Critical couplings of the tail 1/r⁶ − 1/r¹⁰ outside a hard core in two dimensions, from Birman–Schwinger traces

In the continuum in two dimensions, H = −∇² − g v(r) (ħ = 1, mass ½), with v(r) = 1/r⁶ − 1/r¹⁰ outside a hard core at r = 1, where the wavefunction vanishes. Bound states with |m| = 1 appear at couplings g₁ < g₂ < …. Bound the first two from the sums Tₙ = Σⱼ gⱼ⁻ⁿ, then repeat for |m| = 2 and for |m| = 3.

Bounds are rounded outwards (lower ones down, upper ones up). Percentages come from the printed numbers.

At zero energy the decaying radial function is f/r, with f″ − f′/r = −g v f and f(∞) = 1. It fits the core when the Jost function D(g) = f(1) vanishes. In f = Σ(−g)ⁿfₙ, with f₀ = 1, the step from v fₙ to fₙ₊₁ turns r^(−p) into r^(2−p)/((p − 2)p). With D = Σ(−g)ⁿdₙ:

v f₀ = 1/r⁶ − 1/r¹⁰
f₁ = 1/(24r⁴) − 1/(80r⁸)
d₁ = 1/24 − 1/80 = 7/240 ≈ 0.02916667
v f₁ = 1/(24r¹⁰) − 13/(240r¹⁴) + 1/(80r¹⁸)
f₂ = 1/(1920r⁸) − 13/(40320r¹²) + 1/(23040r¹⁶)
d₂ = 1/1920 − 13/40320 + 1/23040 = 13/53760 ≈ 0.0002418155
v f₂ = 1/(1920r¹⁴) − 17/(20160r¹⁸) + 59/(161280r²²) − 1/(23040r²⁶)
f₃ = 1/(322560r¹²) − 17/(5806080r¹⁶) + 59/(70963200r²⁰) − 1/(14376960r²⁴)
d₃ = 1/322560 − 17/5806080 + 59/70963200 − 1/14376960 = 15511/16605388800 ≈ 9.340944×10⁻⁷
d₄ ≈ 2.080200×10⁻⁹, d₅ ≈ 3.010007×10⁻¹², d₆ ≈ 3.055738×10⁻¹⁵

Decimals are shown rounded, and later steps use unrounded values. D is the determinant Π(1 − g/gⱼ) of a positive kernel, so T₁ = d₁, T₂ = d₁T₁ − 2d₂, and so on by Newton's identities:

T₂ = 49/57600 − 13/26880 = 37/100800 ≈ 0.0003670635
T₃ = 37/3456000 − 13/1843200 + 15511/5535129600 = 1861/288288000 ≈ 6.455350×10⁻⁶
T₄ ≈ 1.882810×10⁻⁷ − 8.876163×10⁻⁸ + 2.724442×10⁻⁸ − 8.320801×10⁻⁹ ≈ 1.184430×10⁻⁷
T₅ ≈ 2.190834×10⁻⁹, T₆ ≈ 4.059377×10⁻¹¹

Positivity means Tₙ^(−1/n) < g₁ < Tₙ₋₁/Tₙ. By Bonferroni's inequalities, the first zero of D cut off at order n is a lower bound for odd n and an upper one for even n. A validated node count gives 53.942866 < g₁ < 53.942867, and brackets give each printed bound's relative error, from the middle of that interval.

n | Tₙ^(−1/n) | Tₙ₋₁/Tₙ | zero at order n
1 | 34.2 (37%) | none | 34.2 (37%)
2 | 52.1 (3.4%) | 79.5 (47%) | none
3 | 53.70 (0.45%) | 56.9 (5.5%) | 52.5 (2.7%)
4 | 53.904 (0.072%) | 54.51 (1.1%) | 54.08 (0.25%)
5 | 53.9359 (0.013%) | 54.07 (0.24%) | 53.9356 (0.013%)
6 | 53.9415 (0.0025%) | 53.970 (0.050%) | 53.94317 (0.00056%)

Four traces also define a 2×2 Ritz problem, (T₁ − gT₂)(T₃ − gT₄) = (T₂ − gT₃)², or g² − 601.2884g + 29672.18 = 0. Its roots G₁ ≈ 54.2406 and G₂ ≈ 547.05 give g₁ ≤ 54.25, 1.8 times closer than T₃/T₄, and g₂ ≤ 548. Taking G₂⁻⁴ ≈ 1.12×10⁻¹¹ out of T₄ raises that trace's bound from 53.9042 to g₁ ≥ 53.9054, which removes 3.1% of its error. Taking G₁⁻² ≈ 0.00033990 out of T₂ gives g₂ ≥ 191, which is 19% below the node count's g₂ ≈ 235.24.

For |m| = 2, the divisor is (p − 2)(p + 2):
v f₀ = 1/r⁶ − 1/r¹⁰
f₁ = 1/(32r⁴) − 1/(96r⁸)
d₁ = 1/32 − 1/96 = 1/48 ≈ 0.02083333
v f₁ = 1/(32r¹⁰) − 1/(24r¹⁴) + 1/(96r¹⁸)
f₂ = 1/(3072r⁸) − 1/(4608r¹²) + 1/(30720r¹⁶)
d₂ = 1/3072 − 1/4608 + 1/30720 = 13/92160 ≈ 0.0001410590
v f₂ = 1/(3072r¹⁴) − 5/(9216r¹⁸) + 23/(92160r²²) − 1/(30720r²⁶)
f₃ = 1/(589824r¹²) − 1/(589824r¹⁶) + 23/(44236800r²⁰) − 1/(20643840r²⁴)
d₃ = 1/589824 − 1/589824 + 23/44236800 − 1/20643840 = 73/154828800 ≈ 4.714885×10⁻⁷
d₄ = 781/832359628800
T₂ = 1/2304 − 13/46080 = 7/46080 ≈ 0.0001519097
T₃ = 7/2211840 − 13/4423680 + 73/51609600 = 127/77414400 ≈ 1.640522×10⁻⁶
T₄ = 127/3715891200 − 91/4246732800 + 73/7431782400 − 781/208089907200 = 979/52022476800 ≈ 1.881879×10⁻⁸
Then g² − (190240/223)g + 14784000/223 = 0, so 85.38 ≤ g₁ ≤ 86.48 and, from T₂, 234 ≤ g₂ ≤ 767.

For |m| = 3, the divisor is (p − 2)(p + 4):
v f₀ = 1/r⁶ − 1/r¹⁰
f₁ = 1/(40r⁴) − 1/(112r⁸)
d₁ = 1/40 − 1/112 = 9/560 ≈ 0.01607143
v f₁ = 1/(40r¹⁰) − 19/(560r¹⁴) + 1/(112r¹⁸)
f₂ = 1/(4480r⁸) − 19/(120960r¹²) + 1/(39424r¹⁶)
d₂ = 1/4480 − 19/120960 + 1/39424 = 487/5322240 ≈ 0.00009150283
d₃ = 1487/5535129600, d₄ ≈ 4.820830×10⁻¹⁰
T₂ = 81/313600 − 487/2661120 = 1753/23284800 ≈ 0.00007528516
T₃ = 1753/1448832000 − 487/331161600 + 1487/1845043200 = 7703/14126112000 ≈ 5.453022×10⁻⁷
T₄ ≈ 8.763785×10⁻⁹ − 6.888805×10⁻⁹ + 4.317553×10⁻⁹ − 1.928332×10⁻⁹ ≈ 4.264201×10⁻⁹
Then g² − 1160.583g + 130759.1 = 0, so 123.75 ≤ g₁ ≤ 126.5 and, from T₂, 280 ≤ g₂ ≤ 1035.

In these two cases node counts give g₁ ≈ 85.529 and 124.17, and g₂ ≈ 299.12 and 370.16, so g₂/g₁ goes from 4.36 to 3.50 and 2.98. Bargmann's 1/T₁ now falls short of g₁ by 44% and 50%, and T₂^(−1/2) by 5.1% and 7.2%. Since 126.5 < 191, the first |m| = 3 level binds before the second |m| = 1 level.